A waveguide of width 3 with two bulges

x | 0 | 4 | 8 | 14 | 18 | 20 | 24 | 25 | 29 | 31
ceiling | 3 | 2 | 5 | 5 | 5 | 8 | 3 | 2 | 2 | 1
floor | 0 | 1 | 1 | 2 | 3 | 3 | 1 | 0 | −1 | −2

Two hard walls run straight between these heights, and level beyond them. Bound the eigenvalues λₙ of −∇² below the continuum.

Bounds are rounded outwards (lower ones down, upper ones up), and all levels with the potential V are rounded down. Gaps and percentages come from the printed numbers.

The continuum's edge is π²/9 = 1.096623. A cross-section of width w costs at least V = π²/w², so the lowest level of −f″ + Vf is a lower bound. Trial states f(x) times the local transverse ground state instead see W = V + (π²(a² + ab + b²)/3 + (a − b)²/4)/w², where a and b are the floor's and ceiling's slopes. So every level of −f″ + Wf is an upper bound (Born–Huang).

x | w | a, b | Ww²
0 to 4 | 3 to 1 | 1/4, −1/4 | 49π²/48 + 1/16 = 10.14
4 to 8 | 1 to 4 | 0, 3/4 | 19π²/16 + 9/64 = 11.86
8 to 14 | 4 to 3 | 1/6, 0 | 109π²/108 + 1/144 = 9.968
14 to 18 | 3 to 2 | 1/4, 0 | 49π²/48 + 1/64 = 10.09
18 to 20 | 2 to 5 | 0, 3/2 | 7π²/4 + 9/16 = 17.83
20 to 24 | 5 to 2 | −1/2, −5/4 | 29π²/16 + 9/64 = 18.03
24 to 25 | 2 | −1, −1 | 2π² = 19.74
25 to 29 | 2 to 3 | −1/4, 0 | 49π²/48 + 1/64 = 10.09
29 to 31 | 3 | −1/2, −1/2 | 5π²/4 = 12.34

At the energy edge − κ², the solution that decays on the left starts with f′/f = κ. By Sturm, a level lies lower exactly if f has a node or ends with f′/f < −κ. In unit steps, integrate with each step's least V at κ = 0.62, and with its largest W at κ = 0.36. The integration carries unrounded values.

to x | w there | least V | f′/f | largest W | f′/f
1 | 5/2 | 1.097 | 0.620 | 1.622 | 0.695
2 | 2 | 1.579 | 0.875 | 2.534 | 1.195
3 | 3/2 | 2.467 | 1.287 | 4.506 | 1.862
4 | 1 | 4.386 | 1.901 | 10.138 | 3.025
5 | 7/4 | 3.223 | 1.597 | 11.861 | 3.300
6 | 5/2 | 1.579 | 1.010 | 3.873 | 1.741
7 | 13/4 | 0.934 | 0.627 | 1.898 | 1.049
8 | 4 | 0.617 | 0.321 | 1.123 | 0.599
9 | 23/6 | 0.617 | 0.167 | 0.678 | 0.168
10 | 11/3 | 0.672 | 0.108 | 0.741 | −0.065
11 | 7/2 | 0.734 | 0.117 | 0.814 | −0.243
12 | 10/3 | 0.806 | 0.186 | 0.897 | −0.419
13 | 19/6 | 0.888 | 0.300 | 0.994 | −0.670
14 | 3 | 0.984 | 0.431 | 1.108 | −1.492
15 | 11/4 | 1.097 | 0.559 | 1.334 | node
16 | 5/2 | 1.305 | 0.719 | 1.615 | –
17 | 9/4 | 1.579 | 0.895 | 1.993 | –
18 | 2 | 1.950 | 1.087 | 2.523 | –
19 | 7/2 | 0.806 | 0.573 | 4.459 | –
20 | 5 | 0.395 | 0.132 | 1.456 | –
21 | 17/4 | 0.395 | −0.195 | 0.998 | –
22 | 7/2 | 0.546 | −0.467 | 1.472 | –
23 | 11/4 | 0.806 | −0.687 | 2.384 | –
24 | 2 | 1.305 | −0.447 | 4.507 | –
25 | 2 | 2.467 | 0.994 | 4.935 | –
26 | 9/4 | 1.950 | 1.099 | 2.523 | –
27 | 5/2 | 1.579 | 0.955 | 1.993 | –
28 | 11/4 | 1.305 | 0.806 | 1.615 | –
29 | 3 | 1.097 | 0.669 | 1.334 | –
30 | 3 | 1.097 | 0.634 | 1.371 | –
31 | 3 | 1.097 | 0.624 | 1.371 | –

The first ends above −0.62 with no node, so no level is below 0.7122. The second has a node, so λ₁ ≤ 0.9671. These and finer steps give these levels, where with V only the first is a bound:

step | levels with V | with W
1 | 0.7199, 0.8146 | 0.9594
1/4 | 0.8153, 0.8533 | 0.9108
1/32 | 0.8500, 0.8659 | 0.8981

Cutting off a lead 1.5 widths down with a Robin wall of coefficient κ leaves a tail that costs at least its threshold minus κ². So λₙ is at least the smaller of that and the cut region's n-th level, which finite elements bound by Lehmann–Goerisch. The same functions, with tails that decay at the rate κ, give upper bounds. Binding is the edge minus the upper bound.

n | κ | lower | upper | binding/edge | gap/binding
1 | 0.4508 | 0.893318 | 0.893319 | 18.5% | 0.00049%

Neumann cuts at x = 0 and 31 leave level 2 at or above 1.144, so exactly one level lies below the edge. Of the binding energy of λ₁, in steps of 1/32, V gives 121%, and W gives 98%. The stepped V also has one spurious level.